A one-dimensional cluster A₂B₂ with contact forces

The real line holds two bosons A of mass 1 and two bosons B of mass 2. H = Σpᵢ²/2mᵢ + Σgᵢⱼδ(xᵢ − xⱼ) over six pairs (ħ = 1), where g(AA) = −2, g(AB) = −1 and g(BB) = −1. Is A₂B₂ stable, and where is the bottom E of its spectrum?

Decimal bounds, including those on the margin of stability, are rounded outwards (lower ones down, upper ones up). Percentages come from the printed bounds.

A pair of reduced mass μ has the cusp exp(−κ|x|), with κ = −μg: κ(AA) = 2 × 1/2 = 1, κ(AB) = 1 × 2/3 = 2/3 and κ(BB) = 1 × 1 = 1. So A₂ is bound at −½ × 1 × 2 = −1, AB is bound at −½ × 2/3 × 1 = −1/3 and B₂ is bound at −½ × 1 × 1 = −1/2.

Hall–Post: the internal kinetic energy is the sum of the pairs' relative ones with weights (mᵢ + mⱼ)/6, and each weight divides that pair's energy. That gives E ≥ −1/(1/3) − 4 × (1/3)/(1/2) − (1/2)/(2/3) = −77/12 ≥ −6.4167.

Barta: E is at least the least Hψ/ψ of any positive ψ. The product ψ of the six cusps cancels every δ, and decays in each gap at the rate a = Σκ of the pairs spanning it. With vᵢ = −∂ᵢ ln ψ/mᵢ, the four orderings up to reflection have
ordering | a | v | Hψ/ψ = −Σ½mv² | probability
AABB | 7/3, 8/3, 7/3 | −7/3, −1/3, 1/6, 7/6 | −49/18 − 1/18 − 1/36 − 49/36 = −25/6 | 5/13
ABAB | 7/3, 10/3, 7/3 | −7/3, −1/2, 1, 7/6 | −49/18 − 1/4 − 1/2 − 49/36 = −29/6 | 4/13
ABBA | 7/3, 10/3, 7/3 | −7/3, −1/2, 1/2, 7/3 | −49/18 − 1/4 − 1/4 − 49/18 = −107/18 | 2/13
BAAB | 7/3, 10/3, 7/3 | −7/6, −1, 1, 7/6 | −49/36 − 1/2 − 1/2 − 49/36 = −67/18 | 2/13
The least value, in ABBA, proves E ≥ −107/18 ≥ −5.9445. The probabilities go as 1/Πa, halved for ABBA and BAAB with no separate mirror image, and averaging gives E ≤ −119/26 ≤ −4.5769.

The v need not be a gradient. Squaring ∂ᵢ + mᵢvᵢ proves E ≥ −max Σ½mv² whenever the separation speeds of two neighbours, before and after their exchange, add up to at least −2g: 4 for AA, 2 for AB and 2 for BB. The optimum rounds to this, with v reversed and negated in mirror images.
ordering | v | Σ½mv²
AABB | −2.44, −0.44, 0.22, 1.22 | 4.6104
ABAB | −2.2, −0.55, 0.79, 1.26 | 4.62215
ABBA | −2.03, −0.5, 0.5, 2.03 | 4.6209
BAAB | −1.35, −1, 1, 1.35 | 4.645
In AABB, for instance, AA has 2 × 2 = 4, AB has 0.66 + 1.34 = 2 with ABAB and BB has 2 × 1 = 2. Hence E ≥ −4.645.

For an upper bound, let the rate in a gap depend freely on the two groups that it separates: a = 2.3 for A–AB₂, 2.5 for B–A₂B, 2.8 for A₂–B₂ and 3.3 for AB–AB.
ordering | probability, rounded to sum to 1 | v | Σ½mv² | contacts Σga
AABB | 0.3704 | −2.3, −0.5, 0.15, 1.25 | 4.355 | −4.6 − 2.8 − 2.5 = −9.9
ABAB | 0.3143 | −2.3, −0.5, 0.8, 1.25 | 4.778 | −2.3 − 3.3 − 2.5 = −8.1
ABBA | 0.1708 | −2.3, −0.5, 0.5, 2.3 | 5.790 | −2.3 − 3.3 − 2.3 = −7.9
BAAB | 0.1445 | −1.25, −0.8, 0.8, 1.25 | 3.765 | −2.5 − 6.6 − 2.5 = −11.6
The unrounded entries give E ≤ −4.5909, and sums of 3, 8 and 24 such functions, with identical particles told apart and then symmetrized, give −4.5982, −4.6047 and −4.6056 (1.0 s).

Against E ≤ −4.6056, relative gaps are 39% for Hall–Post, 29% for Barta and 0.33% for the unrounded v, whose bound is −4.6207 (10 ms). Uncertified, the optimum's multipliers (and the trial state) give probability 0.361 (0.368) to AABB, 0.315 (0.312) to ABAB and 0.195 (0.181) to ABBA, the trial state's three likeliest orderings, while ⟨δ⟩ is 1.36 (1.34) for AA, 1.26 (1.26) for AB and 1.47 (1.49) for BB.

The same bound on the fragments gives thresholds of at least −2.1672 for B + A₂B, at least −1.5496 for A + AB₂, −3/2 for A₂ + B₂ and −2/3 for AB + AB. So A₂B₂ is stable, by at least 2.4384, or about 53% of |E|.